Casimir bounds for Mn₁₆ as an open chain of 16

All 16 sites are Mn³⁺ (s = 2). H = Σ J Sᵢ·Sⱼ over 15 bonds (model values, cm⁻¹):
J = 10 on 1–2, 2–3, 3–4, 4–5, 5–6, 6–7, 7–8, 8–9, 9–10, 10–11, 11–12, 12–13, 13–14, 14–15, 15–16
Bound E₀, the lowest of its 1.5×10¹¹ energies, by splitting H into solvable pieces.

Bounds are rounded outwards (lower ones down, upper ones up). Gaps, the slack and its shares come from the printed numbers.

If H is a sum of pieces, E₀ is at least the sum of their lowest eigenvalues. S(A) sums the spins on the sites A, so S(A)² = Σ s(s+1) + 2Σ Sᵢ·Sⱼ. Two such spins of sizes a and b, coupled to c (written a ⊗ b → c), have S(A)·S(B) = [c(c+1) − a(a+1) − b(b+1)]/2. Images are under (1 16)(2 15)(3 14)(4 13)(5 12)(6 11)(7 10)(8 9).

Minimizing each bond, E₀ ≥ −15×10×2×(2 + 1) = −900. That would need S₂·S(1,3) = −2×6 = −12, below its minimum −10.

A star is a site with some of its neighbours. A linear program shares the couplings among stars:
  10 S₂·S(1,3) ≥ −10×2×(4 + 1) = −100; likewise S₁₅·S(14,16)
  10 S₄·S(3,5) ≥ −10×2×(4 + 1) = −100; likewise S₁₃·S(12,14)
  10 S₆·S(5,7) ≥ −10×2×(4 + 1) = −100; likewise S₁₁·S(10,12)
  5 S₈·S(7,9) ≥ −5×2×(4 + 1) = −50; likewise S₉·S(8,10)
  5 S₇·S₈ ≥ −5×2×(2 + 1) = −30; likewise S₉·S₁₀
Pairs in several pieces get their full J: 2×5 = 10 on 7–8, 8–9 (and pairs equivalent by symmetry). So E₀ ≥ −2×100 − 2×100 − 2×100 − 2×50 − 2×30 = −760.

Any state's mean energy bounds E₀ from above. A collinear state with 2, 4, 6, 8, 10, 12, 14, 16 down satisfies every bond and gives −15×40 = −600. In a coupled state Sᵢ acts as gᵢS(A) (projection theorem), with g = 1 at first. Joining A to B adds the energy K times the product S(A)·S(B), where K = Σ J gᵢgⱼ over the bonds between them:
  Align S(1,3) to 4: g = 1/2.
  Align S(14,16) to 4: g = 1/2.
  S(1,3) with S₂, 4 ⊗ 2 → 2: product (6 − 20 − 6)/2 = −10, K = 2×10×(1/2) = 10, energy −100; g scales by (20 − 10)/6 = 5/3 and −2/3.
  S(1,2,3) with S₅, 2 ⊗ 2 → 4: product (20 − 6 − 6)/2 = 4, K = 0, energy 0; g scales by 1/2 and 1/2.
  S(1,2,3,5) with S₄, 4 ⊗ 2 → 2: product (6 − 20 − 6)/2 = −10, K = 10×(5/12) + 10×(1/2) = 55/6, energy −275/3; g scales by (20 − 10)/6 = 5/3 and −2/3.
  S(14,16) with S₁₅, 4 ⊗ 2 → 2: product (6 − 20 − 6)/2 = −10, K = 2×10×(1/2) = 10, energy −100; g scales by (20 − 10)/6 = 5/3 and −2/3.
  S(1…5) with S₇, 2 ⊗ 2 → 4: product (20 − 6 − 6)/2 = 4, K = 0, energy 0; g scales by 1/2 and 1/2.
  S(1…5,7) with S₆, 4 ⊗ 2 → 2: product (6 − 20 − 6)/2 = −10, K = 10×(5/12) + 10×(1/2) = 55/6, energy −275/3; g scales by (20 − 10)/6 = 5/3 and −2/3.
  S₁₂ with S(14,15,16), 2 ⊗ 2 → 4: product (20 − 6 − 6)/2 = 4, K = 0, energy 0; g scales by 1/2 and 1/2.
  S(12,14,15,16) with S₁₃, 4 ⊗ 2 → 2: product (6 − 20 − 6)/2 = −10, K = 10×(1/2) + 10×(5/12) = 55/6, energy −275/3; g scales by (20 − 10)/6 = 5/3 and −2/3.
  S(1…7) with S₉, 2 ⊗ 2 → 4: product (20 − 6 − 6)/2 = 4, K = 0, energy 0; g scales by 1/2 and 1/2.
  S(1…7,9) with S₈, 4 ⊗ 2 → 2: product (6 − 20 − 6)/2 = −10, K = 10×(5/12) + 10×(1/2) = 55/6, energy −275/3; g scales by (20 − 10)/6 = 5/3 and −2/3.
  S(1…9) with S₁₁, 2 ⊗ 2 → 4: product (20 − 6 − 6)/2 = 4, K = 0, energy 0; g scales by 1/2 and 1/2.
  S(1…9,11) with S(12…16), 4 ⊗ 2 → 2: product (6 − 20 − 6)/2 = −10, K = 10×(1/2)×(5/6) = 25/6, energy −125/3; g scales by (20 − 10)/6 = 5/3 and −2/3.
  S(1…9,11…16) with S₁₀, 2 ⊗ 2 → 0: product (0 − 6 − 6)/2 = −6, K = 10×(25/36) + 10×(5/6) = 275/18, energy −275/3.
So E₀ ≤ −2×100 − 5×275/3 − 125/3 = −700, with S = 0.

method | certified E₀ | relative gap to −721.23
15 bonds | ≥ −900.00 | 25%
+ 14 stars | ≥ −760.00 | 5.4%
+ mixtures of S(A)², S(B)², S(A)·S(B) on pairs, ≤ 6 connected sites, stars or bicliques (<0.1 s) | ≥ −760.00 | 5.4%
SDP, ⟨O†O⟩ ≥ 0 for O linear in the spins (64 moments, <0.1 s) | ≥ −900.01 | 25%
collinear | ≤ −600.00 | 17%
coupled | ≤ −700.00 | 2.9%
matrix-product state (80 multiplets kept, S = 0, 2 s) | ≤ −721.23 | 0

Uncertified ⟨Sᵢ·Sⱼ⟩, averaged over images, in the matrix-product state (coupled state in brackets): −5.22 (−5.00) on 1–2, −4.60 (−5.00) on 2–3, −4.84 (−4.17) on 3–4, −4.71 (−5.00) on 4–5, −4.80 (−4.17) on 5–6, −4.73 (−5.00) on 6–7, −4.79 (−4.17) on 7–8, −4.74 (−5.00) on 8–9. The last split's slack, −721.23 + 760 = 38.77, divides among its pieces by how far their means in that state (from unrounded correlations) exceed their minima:
piece | mean | minimum | share with images
5 S₇·S₈ | −23.95 | −30 | 31%
10 S₆·S(5,7) | −95.3 | −100 | 24%
10 S₄·S(3,5) | −95.5 | −100 | 23%
5 S₈·S(7,9) | −47.64 | −50 | 12%
10 S₂·S(1,3) | −98.2 | −100 | 9%
Rounding makes the shares total 99%.